Ising model on the checkerboard lattice, with J₁, J₂, J₂′, J₄, J₅ and J₆

The infinite checkerboard lattice consists of the integer points (x, y) with x + y odd, with metric R² = x² + y². Only symmetries that also keep the grid of points with x and y both even count. Each site has a spin σ = ±1, and H = Σ J σᵢσⱼ, counting each pair once, with couplings labelled by symmetry class.

class | R² | example | pairs per site
1 | 2 | (1,0) to (0,1) | 2
2 | 4 | (−1,0) to (1,0) | 1
2′ | 4 | (0,1) to (2,1) | 1
4 | 10 | (3,0) to (0,1) | 4
5 | 16 | (−3,0) to (1,0) | 1
6 | 18 | (3,0) to (0,3) | 2

Bound the ground-state energy per site, E₀, for (J₁, J₂, J₂′, J₄, J₅, J₆) = (5, −1, 3, −2, −1, 1), (−10, 6, −7, 5, −3, 1), (−5, 1, −2, 1, 1, 1) and (8, 1, 7, 2, −5, −4).

With spatial averages C = ⟨σᵢσⱼ⟩, the energy per site is E = 2J₁C₁ + J₂C₂ + J₂′C₂′ + 4J₄C₄ + J₅C₅ + 2J₆C₆. An inequality that holds in every state of a small cluster can be averaged over all the cluster's symmetry images. That makes it a linear constraint on these moments in any configuration, periodic or not. Below, a, b, c, … are the values on a cluster's sites, in order, and brackets give the classes of their pairs. Each step adds a constraint that the last optimum violates, and minimizes E again. The steps were picked from a wider search, with the final certificate known.

For (5, −1, 3, −2, −1, 1), E = 10C₁ − C₂ + 3C₂′ − 8C₄ − C₅ + 2C₆. Term by term, E ≥ −25 at the moments (C₁, C₂, C₂′, C₄, C₅, C₆) = (−1, 1, −1, 1, 1, −1).
On the triangle a (1,0), b (−2,1), c (1,2) [ac in class 2′; ab, bc in 4], ⟨(a−b+c)²⟩ = 3 + 2C₂′ − 4C₄ ≥ 1, as the sum is odd, so L₁ = 1 + C₂′ − 2C₄ ≥ 0. It was −2 at the last optimum; now linear programming gives E ≥ −19 at (−1, 1, 1, 1, 1, −1).
On the triangle a (1,0), b (3,0), c (0,3) [ab in 2; ac in 4; bc in 6], (b+c−a)² ≥ 1 gives L₂ = 1 − C₂ − C₄ + C₆ ≥ 0. It was −2; now E ≥ −17 at (−1, −1, 1, 1, 1, −1).
On (−3,0), (1,0), (0,3) [bc in 4; ab in 5; ac in 6], (a−b+c)² ≥ 1 gives L₃ = 1 − C₄ − C₅ + C₆ ≥ 0. It was −2; now E ≥ −15 at (−1, 1, −1, 0, 1, 0).
On (1,0), (0,1), (2,1) [ab, ac in 1; bc in 2′], (a+b+c)² ≥ 1 gives L₄ = 1 + 2C₁ + C₂′ ≥ 0. It was −2, but (−1, 1, 1, 1, 1, 1) still reaches −15.
On (1,0), (−2,1), (0,1) [ac in 1; bc in 2′; ab in 4], (a−b+c)² ≥ 1 gives L₅ = 1 + C₁ − C₂′ − C₄ ≥ 0. It was −2; now E ≥ −10 at (−1/2, 1, 0, 1/2, 1, 1/2).
On a (0,−1), b (−1,0), c (1,0), d (3,0), e (0,1) [ab, ac, be, ce in 1; ae, bc, cd in 2; ad, de in 4; bd in 5], ⟨(a+b+c−d+e)²⟩ = 5 + 8C₁ + 2C₂ − 4C₄ − 2C₅ ≥ 1, so L₆ = 2 + 4C₁ + C₂ − 2C₄ − C₅ ≥ 0. It was −1; now E ≥ −9 at (−1/2, 1, 0, 1/2, 0, 1/2).
The certificate is E + 9 = (3/2)L₁ + 2L₂ + (5/2)L₄ + L₅ + L₆, in which no term is negative. From above, a search of periodic cells suggests σ = −1 only where 3x + y ≡ 1, 3 mod 8 (8-site cell). Per cell 12 of 16, 4 of 8, 4 of 8, 8 of 32, 8 of 8 and 12 of 16 pairs are antiparallel, and the moments are (−1/2, 0, 0, 1/2, −1, −1/2), so E₀ = −9.
Relative to the ordering energy (a uniformly random configuration’s energy minus this one’s), 9, the gap went 178%, 111%, 89%, 67%, 67%, 11%, 0, and dropping one constraint reopens it to 22% (L₁), 28% (L₂), 44% (L₄), 7.4% (L₅) or 11% (L₆). The simpler choice of σ = −1 only where 2x + y ≡ 0, 1, 2 mod 6 (6-site cell) has moments (−1/3, −1/3, −1/3, 1/3, −1/3, −1), so the certificate's nonzero term is L₅ = 2/3, and it lies 2/3 above the lower bound.

For (−10, 6, −7, 5, −3, 1), E = −20C₁ + 6C₂ − 7C₂′ + 20C₄ − 3C₅ + 2C₆. With L₁ to L₆, E ≥ −58 at (1, −1, 1, −1, 1, −1).
On the sites of L₅, (a+b−c)² ≥ 1 gives L₇ = 1 − C₁ − C₂′ + C₄ ≥ 0. It was −2; now E ≥ −44 at (1, −1, −1, −1, 1, −1).
On (−1,0), (1,0), (0,1) [ac, bc in 1; ab in 2], (a+b−c)² ≥ 1 gives L₈ = 1 − 2C₁ + C₂ ≥ 0. It was −2; now E ≥ −32 at (1, 1, −1, −1, 1, −1).
On the sites of L₁, (a+b+c)² ≥ 1 gives L₉ = 1 + C₂′ + 2C₄ ≥ 0. It was −2; now E ≥ −26 at (0, −1, 1/3, −2/3, 1, −2/3).
On the sites of L₂, (a+b+c)² ≥ 1 gives L₁₀ = 1 + C₂ + C₄ + C₆ ≥ 0. It was −4/3; now E ≥ −24 at (1/2, 0, 0, −1/2, 1, −1/2).
On (−3,0), (1,0), (0,1) [bc in 1; ac in 4; ab in 5], (a−b+c)² ≥ 1 gives L₁₁ = 1 − C₁ + C₄ − C₅ ≥ 0. It was −1; now E ≥ −64/3 at (0, −1, 1/3, −2/3, 1/3, 2/3).
On (0,−1), (3,0), (0,1) [ac in 2; ab, bc in 4], (a+b+c)² ≥ 1 gives L₁₂ = 1 + C₂ + 2C₄ ≥ 0. It was −4/3; now E ≥ −21 at (1/2, 0, 0, −1/2, 0, −1/2).
On the sites of L₆, ⟨(a−b−c+d+e)²⟩ = 5 − 8C₁ + 2C₂ + 4C₄ − 2C₅ ≥ 1, so L₁₃ = 2 − 4C₁ + C₂ + 2C₄ − C₅ ≥ 0. It was −1; now E ≥ −18 at (1/2, 0, 0, −1/2, −1, −1/2).
On a (−1,0), b (1,0), c (3,0), d (0,3), e (2,3) [ab, bc in 2; de in 2′; ad, bd, be, ce in 4; ac in 5; ae, cd in 6], ⟨(a+b+c+d+e)²⟩ = 5 + 4C₂ + 2C₂′ + 8C₄ + 2C₅ + 4C₆ ≥ 1, so L₁₄ = 2 + 2C₂ + C₂′ + 4C₄ + C₅ + 2C₆ ≥ 0. It was −2; now E ≥ −122/7 at (1/7, −1/7, 3/7, −3/7, 3/7, −3/7).
On (0,−1), (3,0), (1,2) [bc in a further class 3, with R² = 8; ab, ac in 4], (a+b+c)² ≥ 1 gives 1 + 2C₄ + C₃ ≥ 0. On a (0,−1), b (−1,0), c (3,0), d (0,1), e (2,1) [ab, bd, ce in 1; ad in 2; de in 2′; ae in 3; ac, be, cd in 4; bc in 5], ⟨(a−b+c+d−e)²⟩ = 5 − 6C₁ + 2C₂ − 2C₂′ + 6C₄ − 2C₅ − 2C₃ ≥ 1, so 2 − 3C₁ + C₂ − C₂′ + 3C₄ − C₅ − C₃ ≥ 0. Adding these two cancels C₃ and leaves L₁₅ = 3 − 3C₁ + C₂ − C₂′ + 5C₄ − C₅ ≥ 0. It was −4/7; now E ≥ −17 at (1/4, −1/2, 1/2, −1/4, 0, −1/4).
The certificate is E + 17 = (27/4)L₇ + L₁₀ + (1/2)L₁₂ + (11/4)L₁₃ + (1/2)L₁₄ + (3/4)L₁₅. Take σ = −1 only at (0,−1), (−1,0), (1,0), (0,1), (2,1), (1,2), (1,4), (0,5), with periods (4,−4), (2,6) (16-site cell). Per cell 12 of 32, 12 of 16, 4 of 16, 40 of 64, 8 of 16 and 20 of 32 pairs are antiparallel, which matches the optimum, so E₀ = −17.
Relative to the ordering energy, 17, the gap went 241%, 159%, 88%, 53%, 41%, 25%, 24%, 5.9%, 2.5%, 0, and dropping one constraint reopens it to 32% (L₇), 2.9% (L₁₀), 11% (L₁₃), 5.9% (L₁₄) or 2.5% (L₁₅). Dropping just L₁₂ costs nothing. As C₄ = −1/4 − (3/16)L₇ − (1/4)L₁₀ − (1/8)L₁₂ − (3/16)L₁₃ + (1/8)L₁₄ + (5/16)L₁₅, any configuration within ε of E₀ has −1/4 − (1/4)ε ≤ C₄ ≤ −1/4 + (5/12)ε.

For (−5, 1, −2, 1, 1, 1), E = −10C₁ + C₂ − 2C₂′ + 4C₄ + C₅ + 2C₆. With L₁ to L₁₅, E ≥ −73/7 at (11/14, 4/7, 0, −3/14, −1, −9/14).
On the sites of L₄, (b+c−a)² ≥ 1 gives L₁₆ = 1 − 2C₁ + C₂′ ≥ 0. It was −4/7; now E ≥ −67/7 at (9/14, 2/7, 2/7, −1/14, −1, −11/14).
On the sites of L₃, (a+b+c)² ≥ 1 gives L₁₇ = 1 + C₄ + C₅ + C₆ ≥ 0. It was −6/7; now E ≥ −26/3 at (2/3, 1/3, 1/3, 0, −1/3, −2/3).
On the straight row a (−1,2), b (0,1), c (1,0), d (2,−1) [ab, bc, cd in 1; da in 6], one of a = b, b = c, c = d, d ≠ a must fail. Their failure rates obey 3(1 − C₁)/2 + (1 + C₆)/2 ≥ 1, or L₁₈ = 2 − 3C₁ + C₆ ≥ 0. It was −2/3; now E ≥ −8 at (2/3, 1/3, 1/3, 0, −1, 0).
On (0,−1), (1,0), (2,1) [ab, bc in 1; ac in 3], (a−b+c)² ≥ 1 gives 1 − 2C₁ + C₃ ≥ 0. On a (0,−1), b (3,0), c (2,1), d (3,2), e (0,3) [bc, cd in 1; bd in 2′; ac, ce in 3; ab, de in 4; ae in 5; ad, be in 6], ⟨(a+b−c+d+e)²⟩ = 5 − 4C₁ + 2C₂′ + 4C₄ + 2C₅ + 4C₆ − 4C₃ ≥ 1, so 2 − 2C₁ + C₂′ + 2C₄ + C₅ + 2C₆ − 2C₃ ≥ 0. Adding these two with weights 2 and 1 cancels C₃ and leaves L₁₉ = 4 − 6C₁ + C₂′ + 2C₄ + C₅ + 2C₆ ≥ 0. It was −2/3; now E ≥ −38/5 at (3/5, 1/5, 3/5, 1/5, −1, −1/5).
On (0,−1), (1,0), (3,2) [ab in 1; bc in 3; ac in 6], (a−b+c)² ≥ 1 gives 1 − C₁ + C₆ − C₃ ≥ 0. On a (0,−1), b (−1,0), c (1,0), d (3,0), e (2,1) [ab, ac, ce, de in 1; bc, cd in 2; ae in 3; ad, be in 4; bd in 5], ⟨(b+c+d−a−e)²⟩ = 5 − 8C₁ + 4C₂ − 4C₄ + 2C₅ + 2C₃ ≥ 1, so 2 − 4C₁ + 2C₂ − 2C₄ + C₅ + C₃ ≥ 0. Adding these two cancels C₃ and leaves L₂₀ = 3 − 5C₁ + 2C₂ − 2C₄ + C₅ + C₆ ≥ 0. It was −6/5; now E ≥ −52/7 at (3/7, −1/7, 3/7, −1/7, −1/7, −5/7).
On a (−1,−2), b (1,−2), c (−2,−1), d (0,−1), e (2,−1), f (−1,0), g (1,0), k (−2,1), l (0,1), m (2,1), o (−1,2), p (1,2), add these lines, whose means follow the arrows:
  −5(df + dg + fl + gl) − 6(ad + bd + cf + eg + fk + gm + lo + lp) → −68C₁
  3(ab + ck + em + op) → 12C₂
  −(af + bg + cd + de + fo + gp + kl + lm) → −8C₂′
  3(ae + ak + bc + bm + co + ep + kp + mo) + al + bl + cg + do + dp + ef + fm + gk → 32C₄
  3(am + bk + cp + eo) → 12C₆
Over 2¹² states the least sum is −44, so L₂₁ = 11 − 17C₁ + 3C₂ − 2C₂′ + 8C₄ + 3C₆ ≥ 0. It was −6/7; now E ≥ −22/3 at (2/3, 1/3, 1/3, 0, −1/3, 0).
The certificate is E + 22/3 = (22/9)L₇ + (2/3)L₁₉ + (1/3)L₂₀ + (1/9)L₂₁. Take σ = −1 only where x − y ≡ 1, 3, 5 mod 12 (12-site cell). Per cell 4 of 24, 4 of 12, 4 of 12, 24 of 48, 8 of 12 and 12 of 24 pairs are antiparallel, which matches the optimum, so E₀ = −22/3.
Relative to the ordering energy, 22/3, the gap went 42%, 31%, 18%, 9.1%, 3.6%, 1.3%, 0, and dropping one constraint reopens it to 23% (L₇), 6.6% (L₁₉), 3.6% (L₂₀) or 1.3% (L₂₁). For general couplings the multipliers are (10J₅ − 16J₁ − 16J₂ − 4J₂′ − 12J₄ − 48J₆)/9 on L₇, J₂′ − 3J₁ − 2J₂ − 2J₄ − 9J₆ on L₈, −J₁ − J₂ − 2J₄ − J₅ − J₆ on L₁₈, (J₂′ + 2J₅ − 2J₁ − 2J₂ − 6J₆)/3 on L₁₉, (2J₁ + 2J₂ − J₂′ + J₅ + 6J₆)/3 on L₂₀ and (5J₁ + 5J₂ − J₂′ + 6J₄ − 2J₅ + 15J₆)/9 on L₂₁. Varying J₂ alone, the proof holds for 4/5 ≤ J₂ ≤ 1.

For (8, 1, 7, 2, −5, −4), E = 16C₁ + C₂ + 7C₂′ + 8C₄ − 5C₅ − 8C₆. With L₁ to L₂₁, E ≥ −29 at (−1, 1, 1, −1, 1, 1).
On the sites of L₃, (b+c−a)² ≥ 1 gives L₂₂ = 1 + C₄ − C₅ − C₆ ≥ 0. It was −2; now E ≥ −19 at (−1, 1, 1, −1, −1, 1).
On the sites of L₂, (a−b+c)² ≥ 1 gives L₂₃ = 1 − C₂ + C₄ − C₆ ≥ 0. It was −2; now E ≥ −53/3 at (−2/3, −1/3, 1/3, −1/3, −1/3, 1).
On the sites of L₈, (a+b+c)² ≥ 1 gives L₂₄ = 1 + 2C₁ + C₂ ≥ 0. It was −2/3; now E ≥ −17 at (−1/3, −1/3, −1/3, −1/3, −1/3, 1).
On a (1,−2), b (−1,0), c (1,0), d (−2,1), e (0,1), f (2,1), g (1,2) [bd, be, ce, cf, eg, fg in 1; bc in 2; ac, cg, de, ef in 2′; ab, bg in 3; ae, af, bf, cd, dg in 4; ag, df in a further class 5′, with R² = 16; ad in 6], ⟨(b+c+d+e+f+g−a)²⟩ = 7 + 12C₁ + 2C₂ + 4C₂′ + 2C₄ − 2C₆ ≥ 1, so L₂₅ = 3 + 6C₁ + C₂ + 2C₂′ + C₄ − C₆ ≥ 0. It was −4/3; now E ≥ −15 at (0, 0, −1, 0, 0, 1).
On a (0,−1), b (1,0), c (3,0), d (0,1), e (2,1), f (1,2), g (3,2), add:
  ab + bd + be + ce + df + ef + eg → 7C₁
  2de + bf + cg → 4C₂′
  af + cd + dg − ac → 2C₄
  −ag → −C₆
Over 2⁷ states the least sum is −4, so L₂₆ = 4 + 7C₁ + 4C₂′ + 2C₄ − C₆ ≥ 0. It was −1; now E ≥ −43/3 at (−1/3, 1/3, −1/3, 1/3, 1/3, 1).
On (−4,−1), (1,0), (0,1) [bc in 1; ac in a further class 7′, with R² = 20; ab in a further class 8, with R² = 26], (a+b+c)² ≥ 1 gives 1 + C₁ + C₇′ + C₈ ≥ 0. On (3,0), (−2,1), (1,4) [bc in 6; ac in 7′; ab in 8], (a−b+c)² ≥ 1 gives 1 − C₆ + C₇′ − C₈ ≥ 0. On a (−1,0), b (1,0), c (0,1), d (2,1), e (1,2) [ac, bc, bd, ce, de in 1; ab in 2; be, cd in 2′; ae in 3; ad in 4], ⟨(a+b+c+d+e)²⟩ = 5 + 10C₁ + 2C₂ + 4C₂′ + 2C₄ + 2C₃ ≥ 1, so 2 + 5C₁ + C₂ + 2C₂′ + C₄ + C₃ ≥ 0. On a (−2,−1), b (1,0), c (0,1), d (2,1), e (1,2) [bc, bd, ce, de in 1; be, cd in 2′; ac in 3; ab in 4; ae in 6; ad in 7′], ⟨(b+c+d+e−a)²⟩ = 5 + 8C₁ + 4C₂′ − 2C₄ − 2C₆ − 2C₃ − 2C₇′ ≥ 1, so 2 + 4C₁ + 2C₂′ − C₄ − C₆ − C₃ − C₇′ ≥ 0. Adding these four with weights 1, 1, 2 and 2 cancels C₃, C₇′ and C₈ and leaves L₂₇ = 10 + 19C₁ + 2C₂ + 8C₂′ − 3C₆ ≥ 0. It was −4/3; now E ≥ −14 at (−1/2, 1/2, 0, 0, 1/2, 1/2).
The certificate is E + 14 = 5L₂₂ + (1/2)L₂₃ + L₂₅ + (3/4)L₂₆ + (1/4)L₂₇. Take σ = −1 only at (1,−2), (3,−2), (1,0), (3,0), (0,1), (0,3), (2,3), (0,5), with periods (4,0), (0,8) (16-site cell). Per cell 24 of 32, 4 of 16, 8 of 16, 32 of 64, 4 of 16 and 8 of 32 pairs are antiparallel, which matches the optimum, so E₀ = −14.
Relative to the ordering energy, 14, the gap went 107%, 36%, 26%, 21%, 7.1%, 2.4%, 0, and dropping one constraint reopens it to 40% (L₂₂), 3.6% (L₂₃), 4.8% (L₂₅), 4.3% (L₂₆) or 2.4% (L₂₇). For general couplings the multipliers are (6J₁ − 5J₂ − 4J₂′ − 5J₅ + 10J₆)/2 on L₄, −J₅ on L₂₂, (2J₁ − 3J₂ − 2J₂′ + J₅ − 2J₆)/4 on L₂₃, J₁ − J₂′ + 2J₄ + J₆ on L₂₅, (3J₂ + 6J₂′ + 8J₄ + 3J₅ − 6J₁ − 2J₆)/8 on L₂₆ and (J₂ + 2J₂′ + J₅ − 2J₁ − 8J₄ − 6J₆)/8 on L₂₇. Varying J₆ alone, the proof holds for −4 ≤ J₆ ≤ −11/3. Above −11/3 the structure is beaten by σ = −1 only where x ≡ 1 mod 2 (2-site cell), with moments (−1, 1, 1, −1, 1, −1).

The searches whose results were kept took 2 s.